A particle in a polyomino of 13 squares with three partitions

· · · A B C
D E F G H ·
I J K L M ·

A to M are unit squares. Walls of zero thickness stand between B and H, between D and I and between E and J. Bound the lowest eigenvalue λ of the continuum −∇² in the lettered region, with ψ = 0 on its walls. Is the five-point finite-difference eigenvalue a bound here?

Bounds are rounded outwards (lower ones down, upper ones up). Gaps and percentages come from the printed bounds.

Enlarging the region lowers λ, so the enclosing 6×3 box gives λ ≥ π²(1/36 + 1/9) ≥ 1.370. Rounding it into a disc of the same area 13 also lowers it (Faber–Krahn), so λ ≥ 2.4048²π/13 ≥ 1.397. Along a wall-to-wall chord of length ℓ, the kinetic energy is at least π²/ℓ² per unit probability. Summed over the axis-parallel chords through a point, 1/ℓ² is 1/25 + 1/9 = 34/225 in G and L; 1/9 + 1/9 = 2/9 in A; 1/25 + 1/4 = 29/100 in F, H, K and M; 1/25 + 1 = 26/25 in D, E, I and J; 1/9 + 1 = 10/9 in B and C. So λ ≥ 34π²/225 ≥ 1.491.

The inscribed 3×2 rectangle FGHKLM gives λ ≤ 13π²/36 ≤ 3.565. A better trial state mixes the normalized ground states of four rectangles, each extended by zero: u₁ on FGHKLM (3×2, level 3.565), u₂ on DEFGH (5×1, level 10.27), u₃ on IJKLM (5×1, level 10.27) and u₄ on AGL (1×3, level 10.97). Where they overlap, (∫uᵢuⱼ, ∫∇uᵢ·∇uⱼ) is (0.439, 1.26) for u₁u₂ and u₁u₃; (0.580, 1.28) for u₁u₄; (0.326, 0.488) for u₂u₄; (0.163, 0.244) for u₃u₄. These are rounded to the safe side, and ψ = 20u₁ + u₂ + u₃ + 2u₄ has ∫ψ² ≥ 489.476 and ∫|∇ψ|² ≤ 1696.548, so λ ≤ 3.467.

Hersch's method gives each shared edge its own number p, and adds p∫ψ² over that edge to the energy on one side and −p∫ψ² on the other, which changes nothing in total. Each square then separates into intervals with these Robin coefficients at their ends (∞ at walls), and λ is at least the lowest square's level. The table gives each interval's two coefficients and its ground state, with rounded constants and coordinates measured within the square, and adds up the exact levels, each rounded down.

square | x ends: ground state | y ends: ground state | level ≥
A | (∞, 2.6): sin(2.40x) | (−1.8, ∞): sinh(1.68(1−y)) | 5.744 − 2.819 = 2.925
B | (−2.6, 2.6): exp(−2.6x) | (∞, ∞): sin(πy) | −6.760 + 9.869 = 3.109
C | (−2.6, ∞): sinh(2.57(1−x)) | (∞, ∞): sin(πy) | −6.604 + 9.869 = 3.265
D | (∞, −2.6): sinh(2.57x) | (∞, ∞): sin(πy) | −6.604 + 9.869 = 3.265
E | (2.6, −2.6): exp(2.6x) | (∞, ∞): sin(πy) | −6.760 + 9.869 = 3.109
F | (2.6, −0.7): sin(0.221x + 0.085) | (0.2, ∞): sin(1.69(1−y)) | 0.048 + 2.851 = 2.899
G | (0.7, 1): cos(1.21x − 0.52) | (0.2, 1.8): sin(1.17(1−y) + 0.57) | 1.471 + 1.359 = 2.830
H | (−1, ∞): (1−x) | (0.3, ∞): sin(1.74(1−y)) | 3.032
I | (∞, −2.6): sinh(2.57x) | (∞, ∞): sin(πy) | −6.604 + 9.869 = 3.265
J | (2.6, −2.6): exp(2.6x) | (∞, ∞): sin(πy) | −6.760 + 9.869 = 3.109
K | (2.6, −0.3): sin(0.916x + 0.34) | (∞, −0.2): sin(1.43y) | 0.838 + 2.050 = 2.888
L | (0.3, 0.6): cos(0.905x − 0.32) | (∞, −0.2): sin(1.43y) | 0.819 + 2.050 = 2.869
M | (−0.6, ∞): sin(1.05(1−x)) | (∞, −0.3): sin(1.35y) | 1.108 + 1.829 = 2.937

Hence λ ≥ 2.830, set by G. Subdividing tightens this. Each row below uses the optimal p on its grid for the lower bound, and Rayleigh–Ritz with piecewise biquadratic functions for the upper one. Graded parts grow as 1:3:5:… from both ends.

parts per side | numbers p | functions | lower | upper | gap/upper | time
1 | 14 | 29 | 2.884 | 3.202 | 9.9% | 7 ms
2 equal | 80 | 161 | 2.959 | 3.154 | 6.2% | 20 ms
4 equal | 368 | 737 | 3.027 | 3.132 | 3.4% | 40 ms
8 equal | 1568 | 3137 | 3.067 | 3.121 | 1.7% | 0.2 s
8 graded | 1568 | 3137 | 3.091 | 3.114 | 0.74% | 0.2 s
16 graded | 6464 | 12929 | 3.1047 | 3.1118 | 0.23% | 0.6 s

The certificate's 2.830 closes 83% of the gap between the chords' 1.491 and the upper bound 3.1118.

On a box, the five-point Laplacian always underestimates λ. On this region it gives, in floating point:

spacing | inner points | eigenvalue | verdict
1/2 | 29 | 3.2169 | too high
1/3 | 82 | 3.2154 | too high
1/4 | 161 | 3.2002 | too high
1/6 | 397 | 3.1766 | too high
1/8 | 737 | 3.1620 | too high
1/12 | 1729 | 3.1460 | too high
1/16 | 3137 | 3.1375 | too high
1/24 | 7201 | 3.1287 | too high

So it is not a lower bound here.